Partition function of an Ising antiferromagnet on a 3×4 torus

Spins σ = ±1 on sites a to l have H = −ΣJσσ′ over 24 bonds.
J = −1: ad, ai, bc, bf, cd, cg, ck, dh, eh, fg, fj, hl, jk
J = −2: ab, ae, bj, dl, ef, ei, gh, gk, ij, il, kl
Bound ln Z at kT = 3.

Bounds are rounded outwards (lower ones down, upper ones up), and the gaps between them come from the printed numbers.

As a trial state, keep only the tree ab, bj, cd, dl, ef, ei, gh, gk, ij, il, kl. Correlations multiply along it, with t₁ = tanh(1/3) = 0.3215 and t₂ = tanh(2/3) = 0.5828, so the other bonds' J⟨σσ⟩ are: ad via bjil, t₂⁵; ae via bji, −2t₂⁴; ai via bj, t₂³; bc via jild, t₁t₂⁴; bf via jie, −t₂⁴; cg via dlk, −t₁t₂³; ck via dl, t₁t₂²; dh via lkg, −t₂⁴; eh via ilkg, t₂⁵; fg via eilk, t₂⁵; fj via ei, t₂³; hl via gk, t₂³; jk via il, t₂³. Gibbs–Bogoliubov adds (t₁t₂² + 4t₂³ − t₁t₂³ − 4t₂⁴ + t₁t₂⁴ + 3t₂⁵)/T to 12 ln 2 + 10 ln cosh(2/3) + ln cosh(1/3), so ln Z ≥ 10.652. Retuning the tree's correlations gives 10.757, with kl moving most, to −0.81.

If a random tree contains each bond with probability ρ, then H is the mean of tree models with couplings J/ρ, and convexity bounds ln Z from above. With the three trees
ab, ae, bj, ck, dl, fj, gh, hl, ij, il, jk
ae, ai, bc, bj, cg, dh, ef, eh, fg, gk, il
ab, ad, bf, cd, dl, ef, ei, gh, gk, ij, kl
equally likely, ln Z ≤ 12 ln 2 + (31/3) ln cosh(1) + (2/3) ln cosh(2) ≤ 13.684. Weighting all spanning trees by Π|J| makes ρ = |J| times the effective resistance: it runs from about 0.30 on ai to about 0.60 on gh. The unrounded values give 13.666.

Any n sites can hold Σρ ≤ n − 1, and within that limit the best ρ evens out |J|/ρ. The densest part is the whole graph, with Σ|J| = 35 for eleven tree bonds. So ln Z ≤ 12 ln 2 + 11 ln cosh(35/33) ≤ 13.606, whatever the signs.

Splitting Z by the relative signs of some spins merges them into one, which feels the sum of their fields. Each line bounds one branch's ln Z with its own best ρ, after any constant ΣJσσ′/T among the merged spins.
a = i: field −2b − d − 4e − 2j − 2l; −1/3 + 11 ln 2 + ln cosh(4/3) + 9 ln cosh(10/9) ≤ 12.687
a = −i: field −2b − d + 2j + 2l; 1/3 + 11 ln 2 + 10 ln cosh(1) ≤ 12.296
a = i = b: field −c − d − 4e − f − 4j − 2l; −1 + 10 ln 2 + 3 ln cosh(4/3) + 6 ln cosh(10/9) ≤ 11.179
a = i = −b: field c − d − 4e + f − 2l; 1/3 + 10 ln 2 + ln cosh(4/3) + 7 ln cosh(22/21) + ln cosh(2/3) ≤ 11.474
a = −i = b: field −c − d − f + 2l; −1/3 + 10 ln 2 + 6 ln cosh(17/18) + 2 ln cosh(5/6) + ln cosh(2/3) ≤ 9.785
a = −i = −b: field c − d + f + 4j + 2l; 1 + 10 ln 2 + ln cosh(4/3) + 8 ln cosh(1) ≤ 12.110
a = i = b = d: field −2c − 4e − f − h − 4j − 4l; −4/3 + 9 ln 2 + 4 ln cosh(4/3) + 4 ln cosh(5/4) ≤ 10.278
a = i = b = −d: field −4e − f + h − 4j; −2/3 + 9 ln 2 + 3 ln cosh(4/3) + 4 ln cosh(11/12) + ln cosh(2/3) ≤ 9.389
a = i = −b = d: field −4e + f − h − 4l; 9 ln 2 + 2 ln cosh(4/3) + 4 ln cosh(13/12) + 2 ln cosh(2/3) ≤ 10.063
a = i = −b = −d: field 2c − 4e + f + h; 2/3 + 9 ln 2 + ln cosh(4/3) + ln cosh(1) + 5 ln cosh(14/15) + ln cosh(2/3) ≤ 10.174
a = −i = b = d: field −2c − f − h; −2/3 + 9 ln 2 + 7 ln cosh(17/21) + ln cosh(2/3) ≤ 7.859
a = −i = b = −d: field −f + h + 4l; 9 ln 2 + ln cosh(4/3) + 3 ln cosh(8/9) + 2 ln cosh(5/6) + 2 ln cosh(2/3) ≤ 9.043
a = −i = −b = d: field f − h + 4j; 2/3 + 9 ln 2 + ln cosh(4/3) + 6 ln cosh(5/6) + ln cosh(2/3) ≤ 9.700
a = −i = −b = −d: field 2c + f + h + 4j + 4l; 4/3 + 9 ln 2 + 2 ln cosh(4/3) + 4 ln cosh(13/12) + 2 ln cosh(1) ≤ 11.849
The table sums Z over these branches and those of further splits, giving each its own retuned tree for the lower bound. The spins are picked greedily for the upper bound, in an untimed search. Gaps are relative to ln Z − 12 ln 2, which by enumeration is 2.984.
spins merged | ln Z ≥ | ln Z ≤ | gap | time
ai | 10.998 | 13.204 | 74% | 0.1 s
aib | 11.063 | 12.814 | 59% | 0.3 s
aibd | 11.175 | 12.461 | 43% | 0.4 s
aibdl | 11.189 | 12.153 | 32% | 0.6 s
aibdlg | 11.249 | 11.729 | 16% | 0.9 s
aibdlgk | 11.266 | 11.540 | 9.2% | 1 s
aibdlgkf | 11.290 | 11.404 | 3.8% | 2 s

Of four rings of 3 bonds, all are frustrated; of 15 rings of 4 bonds, none is frustrated. Enumeration gives the levels −25 (×2), −23 (×4), −21 (×10), −19 (×24), … and ln Z = 11.302. Bethe's choice ρ = 1 gives 11.309. At other temperatures, without branching, ln Z is bounded as follows.
T | tree ≥ | exact | reweighted ≤
12 | 8.46 | 8.51 | 8.70
6 | 8.89 | 9.09 | 9.80
3/2 | 17.82 | 18.16 | 24.19
3/4 | 34.10 | 34.18 | 47.37